Stability against breakup of a biexciton with hole masses 2 and 1 and electron mass 1

Four point charges move in continuous three-dimensional space, with H = Σ pᵢ²/2mᵢ + Σᵢ<ⱼ qᵢqⱼ/rᵢⱼ and ħ = 1. Particles 1 to 4 have charges +1, +1, −1, −1 and masses 2, 1, 1, 1. E is the bottom of the spectrum, at zero total momentum, with identical particles symmetric in space. Labels such as 13 name groups of particles. Is there a bound state, and by how much?

All bounds are rounded outwards (lower ones down, upper ones up), with T and the required −V rounded up. Percentages come from the printed numbers and, except the first trial function's, are rounded down.

By the HVZ theorem the continuum starts at the lowest breakup into two fragments. A trial energy proves binding only against lower bounds on those. A fragment with no attraction counts as 0, and a pair with attraction −g/r and ν = 1/mᵢ + 1/mⱼ has −g²/(2ν). Triples are bounded below by a verified local energy (Barta) or by their pairs. Upper bounds come from Gaussians or from their own breakups. Rounded outwards:
13, 14: g = 1, ν = 1.5, energy [−0.33334, −0.33333]
23, 24: g = 1, ν = 2, energy −0.25
123, 124: [−0.33396, −0.33333], not shown to be below its pair 13
134: [−0.35044, −0.34837], at least 4.5% below its pair 13
234: [−0.26380, −0.26200], at least 4.8% below its pair 23

The breakups, up to symmetry, are:
fragments | their charges | energy
13 + 24 | 0, 0 | [−0.58334, −0.58333]
134 + 2 | −1, +1 | [−0.35044, −0.34837]
123 + 4 | +1, −1 | [−0.33396, −0.33333]
234 + 1 | −1, +1 | [−0.26380, −0.26200]
12 + 34 | +2, −2 | 0
The lowest is 13 + 24.

A first trial function is exp(−Σ aᵢⱼrᵢⱼ²), with a₁₃ = a₁₄ = 0.056, a₂₃ = a₂₄ = 0.029 and the rest zero. Its kinetic energy is (3/2)Σaν ≈ (3/2)(2 × 0.056 × 1.5 + 2 × 0.029 × 2) ≈ 0.426. Each ⟨1/r⟩ is √(8/(πΩ)), where Ω is the pair's resistance in a network of conductances aᵢⱼ: Ω₁₂ = 26.17, Ω₁₃ = Ω₁₄ = 14.81, Ω₂₃ = Ω₂₄ = 23.12, Ω₃₄ = 23.53. The potential energy is 0.3119 − 2 × 0.4147 − 2 × 0.3319 + 0.3290 ≈ −0.852. The total, about −0.426, is 27% short of −0.58334.

Sums of such Gaussians, symmetrized and with every aᵢⱼ locally optimized as a random search adds terms, under a growing cap on their widths, give in ball arithmetic the upper bounds U. Margins are relative, and rounded down.
Gaussians | U | margin below −0.58334 | seconds
1 | −0.494 | −15.4% | 0.04
3 | −0.567 | −2.81% | 0.1
8 | −0.592 | 1.48% | 0.3
20 | −0.60095 | 3.01% | 1
60 | −0.60292 | 3.35% | 2.8
200 | −0.60308 | 3.38% | 14

U first passes −0.58334 with eight Gaussians. The system is bound, by at least 0.0197. A separate splitting of H into triples gives E ≥ −0.6803, so the binding energy is at most 0.0970.

In the last trial state (⟨1/r⟩ is rounded so as to raise the energy, and ⟨r⟩ is uncertified):
pairs | qᵢqⱼ | ⟨1/r⟩ | ⟨r⟩ | ⟨r⟩ of the pair alone
12 | +1 | 0.25968 | 5.08 | –
13, 14 | −1 | 0.48019 | 3.56 | 2.25
23, 24 | −1 | 0.38264 | 4.12 | 3.00
34 | +1 | 0.25983 | 5.14 | –
Its potential energy is thus V ≤ −1.2061, and its kinetic energy is found to be T ≤ 0.23572/m₁ + 0.13034/m₂ + 0.17745/m₃ + 0.17745/m₄. For other masses the same state, best dilated, gives E ≤ −V²/(4T). That proves binding if it's below each breakup whose fragments don't have opposite charges, since a 1/r tail binds any that do. For example:
change | T | E ≤ | those breakups ≥ | verdict
m₁ × 0.8 | 0.63257 | −0.5749 | −0.5577 (13 + 24) | bound
m₁ × 1.25 | 0.57953 | −0.6275 | −0.6072 (13 + 24) | bound
m₂ × 0.8 | 0.63569 | −0.5720 | −0.5556 (13 + 24) | bound
m₂ × 1.25 | 0.57704 | −0.6302 | −0.6112 (13 + 24) | bound
m₃ × 0.8 | 0.64747 | −0.5616 | −0.5556 (14 + 23) | bound
m₃ × 1.25 | 0.56761 | −0.6407 | −0.6347 (13 + 24) | bound
m₃ and m₄ × 0.8 | 0.69183 | −0.5256 | −0.5080 (13 + 24) | bound
m₃ and m₄ × 1.25 | 0.53212 | −0.6834 | −0.6624 (13 + 24) | bound
At the original masses it's enough that −V ≥ 1.1863 > √(4 × 0.60310 × 0.58334). The repulsions add up to at most 0.5196 and can only raise thresholds, so they could all be 3.8% stronger.

Suppose that only one level of the trial state's symmetry lay below ρ = −0.58334, which isn't proved. With the state's variance of 0.00744 and ρ − U ≥ 0.0197, Temple's inequality would give E ≥ −0.6030867 − 0.00744/0.0197 ≥ −0.981, no better than −0.6803. A further calculation, which weights the residual by the inverse kinetic energy (Lehmann and Goerisch), would give −0.603533. Without the hypothesis, this shows only that some level lies between that value and ρ.